OHe⁹⁺ at a bond length of 0.25: a two-sided bound from Temple's inequality, and the terms that raise the lower bound

An electron moves around two fixed nuclei on the z axis: A, of charge 8, at z = −0.125, and B, of charge 2, at z = 0.125. Its distances are a from A and b from B. E is the ground-state energy. In atomic units, without the constant Coulomb energy between A and B,
  H = −∇²/2 + V, with V = −8/a − 2/b.
The task is to bound E from both sides, without a basis set. Proved bounds are rounded outwards at each step, starting from unrounded values. The window and the final percentages come from the printed energies, and a number after “at most” is rounded up.

The configurations are |a − b| ≤ 0.25 ≤ a + b. Let c = (a² + b² − 0.0625)/(2ab), the cosine of the angle between the directions to A and B. The lowest state is unique and has no nodes, so it is a function of a and b. With Δ = ∇²,
  |∇a|² = 1, |∇b|² = 1, ∇a·∇b = c, Δa = 2/a, Δb = 2/b.

Let E₁ be the next level among states of this form, or the start of their continuum if there is none. On these states (H − E)(H − E₁) ≥ 0, as no level lies between. For a trial state with mean ⟨H⟩ < E₁ and variance σ² = ⟨H²⟩ − ⟨H⟩², that gives
  ⟨H⟩ − σ²/(E₁ − ⟨H⟩) ≤ E ≤ ⟨H⟩ (Temple's inequality).
E₁ may be replaced by a proved lower bound that is still above ⟨H⟩, but not by a variational estimate, which is too high. So first bound E₁ from below.

Give the nuclei shares κ₁ and κ₂ of the kinetic energy, with κ₁ + κ₂ = 1. The two parts are hydrogen-like, with levels −32/(κ₁n²) and −2/(κ₂n²) for n ≥ 1. At the best split, these add up to −(8/n₁ + 2/n₂)²/2. By Weyl's inequality, n₁ = n₂ = 1 bounds the lowest level, and n₁ = 2, n₂ = 1 the second. This proves E₁ ≥ −18.

That argument ignores how much the two nuclei's lowest orbitals overlap. The Birman–Schwinger principle uses it. Let T = (k² − ∇²)/2. The eigenvalues of T⁻¹(1/a) are 1/(kn) for n ≥ 1, and the largest belongs to the Sturmian exp(−ka). So in the inner product ⟨f|T|g⟩,
  kT⁻¹(8/a + 2/b) ≤ 5 + (8Π₁ + 2Π₂)/2,
where Π₁ and Π₂ project on the two nuclei's Sturmians. Their overlap is O = (1 + w) exp(−w), with w = 0.25k, so the second largest eigenvalue of 8Π₁ + 2Π₂ is Λ = 5 − √(9 + 16O²). At most one level lies below −k²/2 if 5 + Λ/2 ≤ k. Iterate, working from unrounded values and rounding k up:
  k | O | Λ | 5 + Λ/2
  6 | 0.5578 | 1.2612 | 5.6306
  5.64 | 0.5884 | 1.1870 | 5.5935
  5.6 | 0.5918 | 1.1784 | 5.5892
  5.59 | 0.5927 | 1.1763 | 5.5882
The condition holds at k = 5.59, which proves E₁ ≥ −15.7.

The better of these is E₁ ≥ −15.7. Now take ψ = P exp(−S). For any function g,
  H(g exp(−S)) = (Wg + ∇S·∇g − Δg/2) exp(−S), with W = V + ΔS/2 − |∇S|²/2.
The variance is the mean square of Hψ/ψ − ⟨H⟩, the deviation of the local energy. Each round shows how much of it lies in a few regions, but chooses its term by scanning a fixed list of 16 terms for P and 3 for S, with S limited to three terms in all. A constant in a denominator is tried at two values, and the better is used. Terms are ranked by the lower bound that they give. The best term, one of the next four, the one with the lowest ⟨H⟩ and a few drawn at random are shortlisted and optimized more thoroughly, and the best of them is kept. A large variational calculation, which is no part of the proof, is done first to set the regions and the constants, to measure gains and to judge when to stop.
The tables below are only computed. Those of the shortlists use unrounded values, and leave out near-ties with the best. For each state that is kept, P is optimized again after S is rounded, and ⟨H⟩ and σ² are enclosed by quadrature with rigorous error bounds.

Start with S = 7.95a + 0.6b and P = 1. The local energy is
  W = −0.05/a − 1.4/b − 31.78125 − 4.77c,
so its mean and variance follow from those of its terms, which are shown rounded:
  term | mean | covariances with the terms so far
  1/a | 8.20566 | 65.966
  1/b | 3.98744 | 0.508, 5.6191
  c | 0.426093 | −1.1388, −0.6466, 0.24145
Then ⟨H⟩ ≈ −39.8064 and σ² ≤ 7.57. Temple's correction is at most 7.57/24.1 ≤ 0.315, which proves −40.122 ≤ E ≤ −39.806.

Round 1. Of four regions, which may overlap, those with the most variance are:
  region | probability | share of σ² | mean deviation there
  b < 0.1 | 2% | 74% | −12
  a > 0.3 | 13% | 8% | −0.2
  c < −0.5 | 7% | 24% | 1.4
With S = αa + βb, some shortlisted terms for P have these values of ∇S·∇g − Δg/2:
  g = (a − b)²: −2(a − b)/a + 2(a − b)/b + 2(c − 1) + 2α(1 − c)(a − b) + 2β(a − b)(c − 1)
  g = 1/(0.5 + b)³: 3/(b(0.5 + b)⁴) − 3β/(0.5 + b)⁴ − 3αc/(0.5 + b)⁴ − 6/(0.5 + b)⁵
With all the parameters optimized again for each shortlisted term:
  term | its coefficient | ⟨H⟩ | σ² | lower bound
  (a − b)² in P | 1.3 | −39.86168 | 0.877 | −39.8980
  (a − b)⁴ in S | −6.7 | −39.84510 | 4.37 | −40.026
  (a − b)²/(a + b) in P | 0.26 | −39.83599 | 3.04 | −39.9621
  1/(0.5 + b)³ in P | 0.061 | −39.75519 | 4.94 | −39.9607
  (a − b)³ in S | 0.95 | −39.82466 | 6.73 | −40.103
Keep (a − b)² in P. Rounded, S = 7.44a + 1.06b and P = 1 + 1.3(a − b)².
Then ⟨H⟩ ≈ −39.86117 and σ² ≤ 0.905. Temple's correction is at most 0.905/24.1 ≤ 0.0376, which proves −39.8988 ≤ E ≤ −39.8611.

Round 2. Of four regions, which may overlap, those with the most variance are:
  region | probability | share of σ² | mean deviation there
  b < 0.1 | 2% | 35% | 0.2
  a > 0.3 | 14% | 17% | 0.8
  c < −0.5 | 7% | 21% | 0.7
With S = αa + βb, some shortlisted terms for P have these values of ∇S·∇g − Δg/2:
  g = (a − b)⁴: −4(a − b)³/a + 4(a − b)³/b + 12(a − b)²(c − 1) + 4α(1 − c)(a − b)³ + 4β(a − b)³(c − 1)
  g = 1/(0.1 + a): 1/(a(0.1 + a)²) − α/(0.1 + a)² − βc/(0.1 + a)² − 1/(0.1 + a)³
  g = b(a − b)²: −a²/b + 6a + 2b²/a − 9b − 2ac + 4bc + 2αab − 2αb² + βa² − 4βab + 3βb² + αa²c − 4αabc + 3αb²c + 2βabc − 2βb²c
  g = 1/(0.2 + b)²: 2/(b(0.2 + b)³) − 2β/(0.2 + b)³ − 2αc/(0.2 + b)³ − 3/(0.2 + b)⁴
With all the parameters optimized again for each shortlisted term:
  term | its coefficient | ⟨H⟩ | σ² | lower bound
  (a − b)⁴ in P | −1.9 | −39.86259 | 0.780 | −39.8949
  1/(0.1 + a) in P | −0.0025 | −39.86721 | 0.568 | −39.8907
  b(a − b)² in P | −2.2 | −39.86059 | 0.513 | −39.8818
  (a − b)³ in S | −1.2 | −39.86443 | 0.313 | −39.8774
  1/(0.2 + b)² in P | 0.0022 | −39.85951 | 0.839 | −39.8942
Keep (a − b)³ in S, although 1/(0.1 + a) in P gives a lower ⟨H⟩. Rounded, S = 7.52a + 0.98b − 1.2(a − b)³ and P = 1 + 1.55(a − b)².
Then ⟨H⟩ ≈ −39.86475 and σ² ≤ 0.306. Temple's correction is at most 0.306/24.1 ≤ 0.0127, which proves −39.8775 ≤ E ≤ −39.8647.

Round 3. Of four regions, which may overlap, those with the most variance are:
  region | probability | share of σ² | mean deviation there
  a < 0.06 | 7% | 14% | −0.05
  b < 0.1 | 2% | 11% | 0.3
  a > 0.3 | 14% | 38% | 0.77
With S = αa + βb + γ(a − b)³, some shortlisted terms for P have these values of ∇S·∇g − Δg/2:
  g = b²: −3 + 2βb + 6γb(a − b)²(c − 1) + 2αbc
  g = a: −1/a + α + 3γ(1 − c)(a − b)² + βc
  g = 1/(0.3 + a): 1/(a(0.3 + a)²) − α/(0.3 + a)² + 3γ(a − b)²(c − 1)/(0.3 + a)² − βc/(0.3 + a)² − 1/(0.3 + a)³
  g = 1/(1 + a + b): 1/(a(1 + a + b)²) + 1/(b(1 + a + b)²) − α(1 + c)/(1 + a + b)² − β(1 + c)/(1 + a + b)² − 2(1 + c)/(1 + a + b)³
With all the parameters optimized again for each shortlisted term:
  term | its coefficient | ⟨H⟩ | σ² | lower bound
  b² in P | −0.40 | −39.866807 | 0.188 | −39.87459
  a in P | 1.2 | −39.868497 | 0.123 | −39.87359
  1/(0.3 + a) in P | −0.020 | −39.868123 | 0.164 | −39.87491
  (a − b)²/(a + b) in P | −0.041 | −39.866027 | 0.254 | −39.87652
  1/(1 + a + b) in P | −0.29 | −39.869872 | 0.0702 | −39.87278
Keep 1/(1 + a + b) in P. Rounded, S = 7.72a + 1.2b − 1.2(a − b)³ and P = 1 + 1.2(a − b)² − 0.295/(1 + a + b).
Then ⟨H⟩ ≈ −39.869766 and σ² ≤ 0.0743. Temple's correction is at most 0.0743/24.1 ≤ 0.00309, which proves −39.87286 ≤ E ≤ −39.86976.

Round 4. Of four regions, which may overlap, those with the most variance are:
  region | probability | share of σ² | mean deviation there
  a < 0.06 | 7% | 19% | 0.02
  b < 0.1 | 2% | 38% | 0.6
  c < −0.5 | 7% | 28% | −0.02
With S = αa + βb + γ(a − b)³, some shortlisted terms for P have these values of ∇S·∇g − Δg/2:
  g = b: −1/b + β + 3γ(a − b)²(c − 1) + αc
  g = a²: −3 + 2αa + 6γa(1 − c)(a − b)² + 2βac
  g = 1/(0.2 + b)²: 2/(b(0.2 + b)³) − 2β/(0.2 + b)³ + 6γ(1 − c)(a − b)²/(0.2 + b)³ − 2αc/(0.2 + b)³ − 3/(0.2 + b)⁴
  g = (a − b)⁴: −4(a − b)³/a + 4(a − b)³/b + 12(a − b)²(c − 1) + 4α(1 − c)(a − b)³ + 4β(a − b)³(c − 1) + 24γ(1 − c)(a − b)⁵
  g = 1/(0.2 + a + b): 1/(a(0.2 + a + b)²) + 1/(b(0.2 + a + b)²) − α(1 + c)/(0.2 + a + b)² − β(1 + c)/(0.2 + a + b)² − 2(1 + c)/(0.2 + a + b)³
With all the parameters optimized again for each shortlisted term:
  term | its coefficient | ⟨H⟩ | σ² | lower bound
  b in P | −0.13 | −39.869960 | 0.0669 | −39.87273
  a² in P | −0.084 | −39.869940 | 0.0660 | −39.87267
  1/(0.2 + b)² in P | 0.00054 | −39.869946 | 0.0602 | −39.87244
  (a − b)⁴ in P | 1.6 | −39.870013 | 0.0121 | −39.87051
  1/(0.2 + a + b) in P | −0.0090 | −39.869914 | 0.0680 | −39.87273
Keep (a − b)⁴ in P. Rounded, S = 7.75a + 1.17b − 1.54(a − b)³ and P = 1 + 1.09(a − b)² − 0.298/(1 + a + b) + 1.64(a − b)⁴.
Then ⟨H⟩ ≈ −39.8700146 and σ² ≤ 0.0122. Temple's correction is at most 0.0122/24.1 ≤ 5.07×10⁻⁴, which proves −39.870522 ≤ E ≤ −39.870014.
In one more round, the computed lower bound comes within the search's tolerance of the large calculation's E, and the search stops without proving it.

The window is 5.1×10⁻⁴ wide, at most 1.3×10⁻⁵ of the binding energy below the continuum at 0. The large variational calculation gives E ≈ −39.870148 and E₁ ≤ −13.3 (computed). So 74% of the window lies below E, and a better bound on E₁ could cut Temple's correction by at most 10%.